Building the Kantorovich potential of three electrons on 11 sites of a square lattice

A finite lattice model has three electrons, at most one per site. The sites are A (2,0), B (0,1), C (1,1), D (2,1), E (3,1), F (0,2), G (1,2), H (2,2), J (0,3), K (0,4), L (1,4):

      A
  B C D E
  F G H
  J
  K L

The Coulomb pair energy 120/r is rounded to w = 120, 85, 60, 54, 42, 40, 38, 33, 29, 28, 27 at squared distances r² = 1, 2, 4, 5, 8, 9, 10, 13, 17, 18, 20. The mean occupations are ρ = A 0.1, B 0.3, C 0.3, D 0.15, E 0.05, F 0.65, G 0.75, H 0.2, J 0.3, K 0.1, L 0.1. A plan is a mixture of configurations (lists of occupied sites) with these means, and V is the least mean repulsion of any plan. No quantum state with these occupations has less.

The pair energies are
   B   C   D   E   F   G   H   J   K   L
A 54  85 120  85  42  54  60  33  27  29
B    120  60  40 120  85  54  60  40  38
C        120  60  85 120  85  54  38  40
D            120  54  85 120  42  33  38
E                 38  54  85  33  28  33
F                    120  60 120  60  54
G                        120  85  54  60
H                             54  42  54
J                                120  85
K                                    120

Given any potential u on the sites, call a configuration's repulsion minus its sum of u its net energy. If c is the lowest of the 165 net energies, averaging gives V ≥ c + Σ u_i ρ_i. Start from the Hartree potential Σ_{j≠i} w_ij ρ_j, rounded: u = A 159, B 231, C 252, D 215, E 155, F 225, G 221, H 225, J 219, K 168, L 162. The lowest is BHJ, with c = 168 − 231 − 225 − 219 = −507, so V ≥ −507 + 656.5 = 149.5.

If every lowest configuration has at most k electrons in a set S, but ρ(S) > k, raising u on S by δ gains δ(ρ(S) − k), until a fuller configuration ties. Each step scans many sets for an S with a large gain. It lists the configurations that are lowest, then one that ties with them soonest and its present net energy.
1. S = FG has ρ = 1.4 but gets none from BHJ. CFH has 1 there, at 230 − 252 − 225 − 225 = −472, so δ = 35. Now u = (159, 231, 252, 215, 155, 260, 256, 225, 219, 168, 162), c = −507, V ≥ 198.5.
2. S = G has ρ = 0.75 but gets none from BHJ, CFH. DGJ has 1 there, at 212 − 215 − 256 − 219 = −478, so δ = 29. Now u = (159, 231, 252, 215, 155, 260, 285, 225, 219, 168, 162), c = −507, V ≥ 220.25.
3. S = AEFGHJKL has ρ = 2.25 but gets 2 from BHJ, CFH, DGJ. AGJ has 3 there, at 172 − 159 − 285 − 219 = −491, so δ = 16. Now u = (175, 231, 252, 215, 171, 276, 301, 241, 235, 184, 178), c = −539, V ≥ 224.25.
4. S = CFGJKL has ρ = 2.2 but gets at most 2 from AGJ, BHJ, CFH, DGJ, FHK. CFK has 3 there, at 183 − 252 − 276 − 184 = −529, so δ = 10. Now u = (175, 231, 262, 215, 171, 286, 311, 241, 245, 194, 188), c = −559, V ≥ 226.25.
5. S = BFGL has ρ = 1.8 but gets 1 from AGJ, CFH, CFK, CGJ, DGJ, FHK. BGJ has 2 there, at 230 − 231 − 311 − 245 = −557, so δ = 2. Now u = (175, 233, 262, 215, 171, 288, 313, 241, 245, 194, 190), c = −561, V ≥ 227.85.
6. S = BCDFG has ρ = 2.15 but gets at most 2 from AGJ, BGJ, BGK, CFH, CFK, CFL, CGJ, DGJ, FGK, FHK. DFG has 3 there, at 259 − 215 − 288 − 313 = −557, so δ = 4. Now u = (175, 237, 266, 219, 171, 292, 317, 241, 245, 194, 190), c = −569, V ≥ 228.45.
7. S = GHL has ρ = 1.05 but gets at most 1 from BGJ, BGK, CFH, CFK, CFL, CGJ, DFG, DGJ, FGK. FGL has 2 there, at 234 − 292 − 317 − 190 = −565, so δ = 4. Now u = (175, 237, 266, 219, 171, 292, 321, 245, 245, 194, 194), c = −573, V ≥ 228.65.
8. S = AE has ρ = 0.15 but gets none from BGJ, BGK, CFH, CFL, CGJ, DFG, DGJ, FGK, FGL. AFG has 1 there, at 216 − 175 − 292 − 321 = −572, so δ = 1. Now u = (176, 237, 266, 219, 172, 292, 321, 245, 245, 194, 194), c = −573, V ≥ 228.8.

The lowest configurations can now be mixed into ρ, and such a plan attains the bound:
probability | configuration | repulsion | sum of u
0.25 | BGJ | 85 + 60 + 85 = 230 | 803
0.2 | CFH | 85 + 85 + 60 = 230 | 803
0.15 | DFG | 54 + 85 + 120 = 259 | 832
0.1 | AFG | 42 + 54 + 120 = 216 | 789
0.05 | BGK | 85 + 40 + 54 = 179 | 752
0.05 | CFL | 85 + 40 + 54 = 179 | 752
0.05 | CGJ | 120 + 54 + 85 = 259 | 832
0.05 | EFG | 38 + 54 + 120 = 212 | 785
0.05 | FGK | 120 + 60 + 54 = 234 | 807
0.05 | FGL | 120 + 54 + 60 = 234 | 807
Hence V = 0.25·230 + 0.2·230 + 0.15·259 + 0.1·216 + 0.05·179 + 0.05·179 + 0.05·259 + 0.05·212 + 0.05·234 + 0.05·234 = 228.8, which is 99.39 below the mean field, Σ_{i<j} w_ij ρ_i ρ_j ≈ 328.19. Relative to that 99.39, the gap was 80% initially, 8.6% after step 2, 2.6% after step 4, 0.35% after step 6 and 0.15% after step 7.

Other starting points would have given:
trial potential | u, rounded | lowest | V ≥ | gap
zero | 0, 0, 0, 0, 0, 0, 0, 0, 0, 0, 0 | BEK | 108 | 122%
the Fermi–Amaldi potential, 2/3 of Σ_{j≠i} w_ij ρ_j | 106, 154, 168, 143, 103, 150, 148, 150, 146, 112, 108 | BHJ | 156.1 | 73%
the potential of ρ less the one unit of charge nearest the site (its own first) | 89, 147, 168, 120, 82, 183, 191, 129, 135, 90, 95 | CFL | 205.5 | 23%